A sum of squares for an Anderson impurity model on a graph of five sites and five bonds

The operator cᵢσ removes an electron of spin σ, with nᵢσ = c†ᵢσcᵢσ and nᵢ = nᵢ↑ + nᵢ↓. Summing over both spins, over all sites and over the bonds 1–2, 1–3, 2–3, 3–4, 4–5, H = −Σ t(c†ᵢσcⱼσ + h.c.) + Σ U nᵢ↑nᵢ↓ + Σ ε nᵢ. There are N particles. Enclose the lowest eigenvalue E₀ for
  (a) t = −2 on 1–2, 1 on 1–3, 2–3 and 2 elsewhere; U = 8 on site 3 and 0 elsewhere; ε = −4 on site 3 and 0 elsewhere; N = 4
  (b) t = 2 on 3–4 and 1 elsewhere; U = 8 on site 3 and 0 elsewhere; ε = −4 on site 3 and 0 elsewhere; N = 2

Bounds are rounded outwards (lower ones down, upper ones up). Unless stated otherwise, percentages come from the rounded numbers as printed.

(a) The aim is to write the energy as a constant plus squares A†A, whose means cannot be negative. H is unchanged by complex conjugation, ↑ ↔ ↓ and the site permutation (1 2). Average the ground state over the group that these generate, and write ≃ between operators that then have equal means. Then H ≃ −8n₃↑ + 8c†₁↑c₂↑ − 8c†₁↑c₃↑ − 8c†₃↑c₄↑ − 8c†₄↑c₅↑ + 8n₃↑n₃↓. Take
  A₁ = 2c₁↑ + 2c₂↑ − c₃↑
    A₁†A₁ = 4n₁↑ + 4n₂↑ + n₃↑ + (4c†₁↑c₂↑ − 2c†₁↑c₃↑ − 2c†₂↑c₃↑ + h.c.) ≃ 8n₁↑ + n₃↑ + 8c†₁↑c₂↑ − 8c†₁↑c₃↑
  A₂ = c₃↑ − 3c₄↑ + 4c₅↑ − n₃↓c₃↑
    A₂†A₂ = n₃↑ + 9n₄↑ + 16n₅↑ − n₃↑n₃↓ − (3c†₃↑c₄↑ − 4c†₃↑c₅↑ + 12c†₄↑c₅↑ − 3n₃↓c†₃↑c₄↑ + 4n₃↓c†₃↑c₅↑ + h.c.) ≃ n₃↑ + 9n₄↑ + 16n₅↑ − 6c†₃↑c₄↑ + 8c†₃↑c₅↑ − 24c†₄↑c₅↑ − n₃↑n₃↓ + 6n₃↑c†₃↓c₄↓ − 8n₃↑c†₃↓c₅↓
  A₃ = 11c†₃↑ + 6c†₄↑ + 4c†₅↑ − 11n₃↓c†₃↑
    A₃†A₃ = 173 − 121n₃↑ − 121n₃↓ − 36n₄↑ − 16n₅↑ + 121n₃↑n₃↓ − (66c†₃↑c₄↑ + 44c†₃↑c₅↑ + 24c†₄↑c₅↑ − 66n₃↓c†₃↑c₄↑ − 44n₃↓c†₃↑c₅↑ + h.c.) ≃ 173 − 242n₃↑ − 36n₄↑ − 16n₅↑ − 132c†₃↑c₄↑ − 88c†₃↑c₅↑ − 48c†₄↑c₅↑ + 121n₃↑n₃↓ + 132n₃↑c†₃↓c₄↓ + 88n₃↑c†₃↓c₅↓
  A₄ = 4n₃↓ − 7c†₃↓c₄↓ + 7n₃↑n₃↓
    A₄†A₄ = 16n₃↓ + 49n₄↓ + 105n₃↑n₃↓ − 49n₃↓n₄↓ − (28c†₃↓c₄↓ + 49n₃↑c†₃↓c₄↓ + h.c.) ≃ 16n₃↑ + 49n₄↑ − 56c†₃↑c₄↑ + 105n₃↑n₃↓ − 49n₃↑n₄↑ − 98n₃↑c†₃↓c₄↓
  (Σn − 4) ≃ −4 + 4n₁↑ + 2n₃↑ + 2n₄↑ + 2n₅↑, whose mean is 0
Let W = 40A₁†A₁ + 11A₂†A₂ + A₃†A₃ + 2A₄†A₄ − 80(Σn − 4), and compare it with the energy term by term:
operator | coefficient in W | in 40H
c†₁↑c₂↑ | 40·8 = 320 | 320
c†₁↑c₃↑ | 40·(−8) = −320 | −320
c†₃↑c₄↑ | 11·(−6) − 132 + 2·(−56) = −310 | −320
c†₄↑c₅↑ | 11·(−24) − 48 = −312 | −320
n₃↑n₃↓ | 11·(−1) + 121 + 2·105 = 320 | 320
n₃↑ | 40 + 11 − 242 + 2·16 − 80·2 = −319 | −320
n₁↑ | 40·8 − 80·4 = 0 | 0
n₄↑ | 11·9 − 36 + 2·49 − 80·2 = 1 | 0
n₃↑c†₃↓c₄↓ | 11·6 + 132 + 2·(−98) = 2 | 0
n₅↑ | 11·16 − 16 − 80·2 = 0 | 0
c†₃↑c₅↑ | 11·8 − 88 = 0 | 0
n₃↑c†₃↓c₅↓ | 11·(−8) + 88 = 0 | 0
n₃↑n₄↑ | 2·(−49) = −98 | 0
1 | 173 − 80·(−4) = 493 | 0
So 40H ≃ W − 493 − n₃↑ − n₄↑ − 10c†₃↑c₄↑ − 8c†₄↑c₅↑ + 98n₃↑n₄↑ − 2n₃↑c†₃↓c₄↓. As ⟨W⟩ ≥ 0 and products of n's have means in [0, 1] and the other terms in [−½, ½], E₀ ≥ (−493 − 1 − 1 − 5 − 4 − 1)/40 = −101/8 = −12.625.

For an upper bound, take the product (unnormalized; a ket lists its sites' occupations 0, ↑, ↓ or 2, and its own creation operators stand in the order of those sites, ↑ before ↓):
  |20⟩ − |↑↓⟩ + |↓↑⟩ + |02⟩ on sites 1 and 2, with ⟨c†₁↑c₂↑⟩ = ⟨c†₁↓c₂↓⟩ = −1/2
  2|200⟩ + 4|↑↓0⟩ + 3|↑0↓⟩ − 4|↓↑0⟩ − 3|↓0↑⟩ + 3|020⟩ + 2|0↑↓⟩ − 2|0↓↑⟩ + |002⟩ on sites 3, 4 and 5, with ⟨c†₃↑c₄↑⟩ = ⟨c†₃↓c₄↓⟩ = 13/36, ⟨c†₄↑c₅↑⟩ = ⟨c†₄↓c₅↓⟩ = 5/18, ⟨n₃↑n₃↓⟩ = 1/18, ⟨n₃↑⟩ = ⟨n₃↓⟩ = 29/72
The blocks are created one after another. Between two of them, hopping has mean 0, and densities are independent. This gives 8·(−1/2) − 8·(13/36) − 8·(5/18) = −82/9 from the hopping, 8·(1/18) = 4/9 from the interaction and −8·(29/72) = −29/9 from the site terms. So ⟨H⟩ = −107/9 ≤ −11.8888.

Hence −12.625 ≤ E₀ ≤ −11.8888, a gap of 8.1% of the energy that the trial state gains by hopping (9.111). Numerically (uncertified) E₀ ≈ −12.1835, so the lower bound has 60% of the slack. Of the unrounded lower bound's slack in the ground state, in shares rounded to add up, the squares in turn hold 15%, 6%, 45%, 4%, and the leftover terms 30%.

(b) Average as before. Then H ≃ −8n₃↑ − 4c†₁↑c₂↑ − 8c†₁↑c₃↑ − 8c†₃↑c₄↑ − 4c†₄↑c₅↑ + 8n₃↑n₃↓. Take
  A₁ = n₁↓ − c†₁↓c₂↓ (a G condition, as squares of one-body operators are called)
    A₁†A₁ = n₁↓ + n₂↓ − n₁↓n₂↓ − (c†₁↓c₂↓ + h.c.) ≃ 2n₁↑ − 2c†₁↑c₂↑ − n₁↑n₂↑
  A₂ = 3n₃↑ − 5c†₃↑c₄↑ + 3n₃↑n₃↓
    A₂†A₂ = 9n₃↑ + 25n₄↑ + 27n₃↑n₃↓ − 25n₃↑n₄↑ − (15c†₃↑c₄↑ + 15n₃↓c†₃↑c₄↑ + h.c.) ≃ 9n₃↑ + 25n₄↑ − 30c†₃↑c₄↑ + 27n₃↑n₃↓ − 25n₃↑n₄↑ − 30n₃↑c†₃↓c₄↓
  A₃ = 2n₅↑ − c†₅↑c₄↑ (a G condition)
    A₃†A₃ = n₄↑ + 4n₅↑ − n₄↑n₅↑ − (2c†₄↑c₅↑ + h.c.) ≃ n₄↑ + 4n₅↑ − 4c†₄↑c₅↑ − n₄↑n₅↑
  A₄ = 2n₃↓ − 6c†₃↓c₂↓ + 3n₃↑n₃↓
    A₄†A₄ = 36n₂↓ + 4n₃↓ − 36n₂↓n₃↓ + 21n₃↑n₃↓ − (12c†₂↓c₃↓ + 18n₃↑c†₂↓c₃↓ + h.c.) ≃ 36n₁↑ + 4n₃↑ − 24c†₁↑c₃↑ − 36n₁↑n₃↑ + 21n₃↑n₃↓ − 36n₃↑c†₁↓c₃↓
  A₅ = 3c†₁↑c†₃↓ + 3c†₂↑c†₃↓ + 8c†₃↑c†₃↓ − 5c†₃↓c†₄↑ (a Q condition, as squares of pairs c†c† are called)
    A₅†A₅ = 107 − 9n₁↑ − 9n₂↑ − 64n₃↑ − 107n₃↓ − 25n₄↑ + 9n₁↑n₃↓ + 9n₂↑n₃↓ + 64n₃↑n₃↓ + 25n₃↓n₄↑ − (9c†₁↑c₂↑ + 24c†₁↑c₃↑ + 15c†₁↑c₄↑ + 24c†₂↑c₃↑ + 15c†₂↑c₄↑ + 40c†₃↑c₄↑ − 9n₃↓c†₁↑c₂↑ − 24n₃↓c†₁↑c₃↑ − 15n₃↓c†₁↑c₄↑ − 24n₃↓c†₂↑c₃↑ − 15n₃↓c†₂↑c₄↑ − 40n₃↓c†₃↑c₄↑ + h.c.) ≃ 107 − 18n₁↑ − 171n₃↑ − 25n₄↑ − 18c†₁↑c₂↑ − 96c†₁↑c₃↑ − 60c†₁↑c₄↑ − 80c†₃↑c₄↑ + 18n₁↑n₃↓ + 64n₃↑n₃↓ + 25n₃↑n₄↓ + 18n₃↑c†₁↓c₂↓ + 96n₃↑c†₁↓c₃↓ + 60n₃↑c†₁↓c₄↓ + 80n₃↑c†₃↓c₄↓
  A₆ = 3c†₃↑c₁↓ + 3c†₃↑c₂↓ − 4c†₃↑c₃↓ + 5c†₃↑c₄↓ (a G condition)
    A₆†A₆ = 9n₁↓ + 9n₂↓ + 16n₃↓ + 25n₄↓ − 9n₁↓n₃↑ − 9n₂↓n₃↑ − 16n₃↑n₃↓ − 25n₃↑n₄↓ + (9c†₁↓c₂↓ − 12c†₁↓c₃↓ + 15c†₁↓c₄↓ − 12c†₂↓c₃↓ + 15c†₂↓c₄↓ − 20c†₃↓c₄↓ − 9n₃↑c†₁↓c₂↓ + 12n₃↑c†₁↓c₃↓ − 15n₃↑c†₁↓c₄↓ + 12n₃↑c†₂↓c₃↓ − 15n₃↑c†₂↓c₄↓ + 20n₃↑c†₃↓c₄↓ + h.c.) ≃ 18n₁↑ + 16n₃↑ + 25n₄↑ + 18c†₁↑c₂↑ − 48c†₁↑c₃↑ + 60c†₁↑c₄↑ − 40c†₃↑c₄↑ − 18n₁↑n₃↓ − 16n₃↑n₃↓ − 25n₃↑n₄↓ − 18n₃↑c†₁↓c₂↓ + 48n₃↑c†₁↓c₃↓ − 60n₃↑c†₁↓c₄↓ + 40n₃↑c†₃↓c₄↓
  (Σn − 2) ≃ −2 + 4n₁↑ + 2n₃↑ + 2n₄↑ + 2n₅↑, whose mean is 0
Let W = 60A₁†A₁ + 4A₂†A₂ + 30A₃†A₃ + 4A₄†A₄ + A₅†A₅ + A₆†A₆ − 66(Σn − 2):
operator | in W | in 30H
c†₁↑c₂↑ | 60·(−2) − 18 + 18 = −120 | −120
c†₁↑c₃↑ | 4·(−24) − 96 − 48 = −240 | −240
c†₃↑c₄↑ | 4·(−30) − 80 − 40 = −240 | −240
c†₄↑c₅↑ | 30·(−4) = −120 | −120
n₃↑n₃↓ | 4·27 + 4·21 + 64 − 16 = 240 | 240
n₃↑ | 4·9 + 4·4 − 171 + 16 − 66·2 = −235 | −240
n₁↑ | 60·2 + 4·36 − 18 + 18 − 66·4 = 0 | 0
n₁↑n₂↑ | 60·(−1) = −60 | 0
n₄↑ | 4·25 + 30 − 25 + 25 − 66·2 = −2 | 0
n₃↑n₄↑ | 4·(−25) = −100 | 0
n₃↑c†₃↓c₄↓ | 4·(−30) + 80 + 40 = 0 | 0
n₅↑ | 30·4 − 66·2 = −12 | 0
n₄↑n₅↑ | 30·(−1) = −30 | 0
n₁↑n₃↑ | 4·(−36) = −144 | 0
n₃↑c†₁↓c₃↓ | 4·(−36) + 96 + 48 = 0 | 0
n₁↑n₃↓ | 18 − 18 = 0 | 0
n₃↑c†₁↓c₂↓ | 18 − 18 = 0 | 0
c†₁↑c₄↑ | −60 + 60 = 0 | 0
n₃↑c†₁↓c₄↓ | 60 − 60 = 0 | 0
n₃↑n₄↓ | 25 − 25 = 0 | 0
1 | 107 − 66·(−2) = 239 | 0
So 30H ≃ W − 239 − 5n₃↑ + 2n₄↑ + 12n₅↑ + 60n₁↑n₂↑ + 144n₁↑n₃↑ + 100n₃↑n₄↑ + 30n₄↑n₅↑. Thus E₀ ≥ (−239 − 5)/30 = −122/15 ≥ −8.1334.

For an upper bound, fill the orbital (2, 2, 4, 3, 1) with both spins. Then γᵢⱼ = ⟨c†ᵢcⱼ⟩ for one spin is the sum of vᵢvⱼ/|v|² over the orbitals v, so γ₁₁ = γ₂₂ = γ₁₂ = 2/17, γ₃₃ = 8/17, γ₄₄ = 9/34, γ₅₅ = 1/34, γ₁₃ = γ₂₃ = 4/17, γ₃₄ = 6/17, γ₄₅ = 3/34. By Wick's theorem, ⟨nᵢnⱼ⟩ = γᵢᵢγⱼⱼ − γᵢⱼ², without the last term for opposite spins, so ⟨n₃↑n₃↓⟩ = 64/289. This gives −4·(2/17) − 8·(4/17) − 8·(6/17) − 4·(3/34) = −94/17 from the hopping, 8·(64/289) = 512/289 from the interaction and −8·(8/17) = −64/17 from the site terms. So ⟨H⟩ = −2174/289 ≤ −7.5224.

Hence −8.1334 ≤ E₀ ≤ −7.5224, a gap of 11% of the energy that the trial state gains by hopping (5.529). Numerically E₀ ≈ −7.9335, so the upper bound has 67% of the slack. The squares hold 0%, 4%, 10%, 1%, 22%, 3%, and the leftover terms 60%.